Hydrogen in a spherical cavity with a screening cloud: local-energy bounds

In atomic units, H = −½∇² − 1/r + 3 − 4r² acts in the 3D continuum region r < 0.5, with ψ = 0 at r = 0.5. The terms after the first two are the potential of a uniform cloud of charge −1 that fills the ball. Bound E, the second level with ℓ = 0, from both sides. Levels are counted within that sector.

Bounds, including intermediate ones, are rounded outwards (lower ones down, upper ones up). Gaps and shortfalls come from the printed numbers.

The terms 3 − 4r² are at least 2. Removing the wall at r = 0.5 lowers every level, to the Coulomb level n = 2, so E ≥ −1²/(2·2²) + 2 = 1.875. A share 0.08 of the kinetic energy holds −1/r above its level n = 1, −0.5/0.08. The other 0.92 sees the empty cavity, whose second level exceeds 78.95, so E ≥ 0.92·78.95 − 0.5/0.08 + 2 ≥ 68.38. The tangent 1/r ≤ (3/32)/r² + 8/3 turns the empty cavity's Bessel order 1/2 into 1/4. That function's second positive zero exceeds 5.906, so E ≥ 5.906²/0.5 − 8/3 + 2 ≥ 69.09.

Put r = ½x and write the radial function as f(x). On 0 < x < 1,
  Hf = [−2x f″ − 4f′ − (2 − 3x + x³)f]/x.
The boundary condition is f(1) = 0. Any such f with one simple node and a bounded local energy e = Hf/f is the second eigenfunction of H − e, with eigenvalue 0, so E lies between the extremes of e. The node is put at x = 1/2. For e to stay finite, f needs f′(0) = −½f(0) (the cusp), f″(1) = −2f′(1) and f″(1/2) = −4f′(1/2).

Degree 5 allows:
  f = (1 − x)(1 − 2x)(18 + 45x − 42x² − 4x³) = 18 − 9x − 141x² + 212x³ − 72x⁴ − 8x⁵,
  f′ = −9 − 282x + 636x² − 288x³ − 40x⁴,
  f″ = −282 + 1272x − 864x² − 160x³,
  x·Hf = 1764x − 4833x² + 2015x³ + 1269x⁴ − 59x⁵ − 236x⁶ + 72x⁷ + 8x⁸,
  e = (1764 + 459x − 136x² − 57x³ + 42x⁴ + 4x⁵)/(18 + 45x − 42x² − 4x³).
Expand both polynomials in x^j(1 − x)^(5 − j):
j | numerator | denominator | ratio
0 | 1764 | 18 | 98.0
1 | 9279 | 135 | 68.7
2 | 19340 | 318 | 60.8
3 | 19929 | 320 | 62.3
4 | 10176 | 136 | 74.8
5 | 2076 | 17 | 122.1
The denominators are positive, so f has no other zero and e is a weighted mean of the ratios. Rows 2 and 5, rounded outwards, prove 60.8 ≤ E ≤ 122.2.

Degree 7 does better:
  f = (1 − x)(1 − 2x)(10 + 25x − 6x² − 24x³ − 12x⁴ + 16x⁵) = 10 − 5x − 61x² + 44x³ + 48x⁴ + 4x⁵ − 72x⁶ + 32x⁷,
  f′ = −5 − 122x + 132x² + 192x³ + 20x⁴ − 432x⁵ + 224x⁶,
  f″ = −122 + 264x + 576x² + 80x³ − 2160x⁴ + 1344x⁵,
  x·Hf = 772x − 949x² − 2201x³ − 199x⁴ + 6245x⁵ − 3472x⁶ − 328x⁷ + 92x⁸ + 72x⁹ − 32x¹⁰,
  e = (772 + 1367x + 356x² − 1865x³ − 62x⁴ + 72x⁵ + 12x⁶ − 16x⁷)/(10 + 25x − 6x² − 24x³ − 12x⁴ + 16x⁵).
Expand both polynomials in x^j(1 − x)^(7 − j):
j | numerator | denominator | ratio
0 | 772 | 10 | 77.2
1 | 6771 | 95 | 71.3
2 | 24770 | 354 | 70.0
3 | 47440 | 671 | 70.7
4 | 50398 | 682 | 73.9
5 | 28973 | 361 | 80.3
6 | 7896 | 90 | 87.7
7 | 636 | 9 | 70.7
Rows 2 and 6, rounded outwards, prove 69.9 ≤ E ≤ 87.8. Subdivision sharpens that to 70.6 ≤ E ≤ 80.4, with e least at x = 1.

The next level in the sector is Δ ≈ 97.9 higher. Polynomials that share a numerical solution's node, near x = 0.4892, are fitted to flatten e about its energy. Checked exactly, they give:
degree | lower | upper | gap/Δ | seconds
7 | 73.8 | 76.5 | 0.028 | 0.02
9 | 75.28 | 75.40 | 0.0012 | 0.02
11 | 75.3484 | 75.3506 | 2.2e-5 | 0.03
13 | 75.349562 | 75.349590 | 2.9e-7 | 0.04

At E ≈ 75.35 the eigenfunction's series begins 1 − 0.5x − 5.95x² + 2.00x³ + 10.6x⁴ − 2.76x⁵, and f/10 begins 1 − 0.5x − 6.1x² + 4.4x³ + 4.8x⁴ + 0.4x⁵. The printed f of degree 7 has ⟨r⟩ ≈ 0.2467, against 0.2504 for the eigenfunction (both uncertified). Its bounds are 0.10 Δ apart, while its mean energy is only 6.2e-4 Δ below E (from unrounded values). With the node held at 1/2, the fit of degree 13 gives only 70.8 ≤ E ≤ 79.9, a gap of 0.093 Δ. The comparison bounds fall short of the best upper bound by 0.75 Δ (free atom), 0.071 Δ (shared kinetic energy) and 0.064 Δ (inverse-square tangent).

Local-energy bounds on the lowest level at four values of ℓ:
ℓ | lower | upper
0 | 17.478 | 17.479
1 | 39.289 | 39.290
2 | 65.724 | 65.725
3 | 97.141 | 97.142
So E lies above the lowest levels of ℓ = 0, 1 and 2, and below every level of ℓ = 3.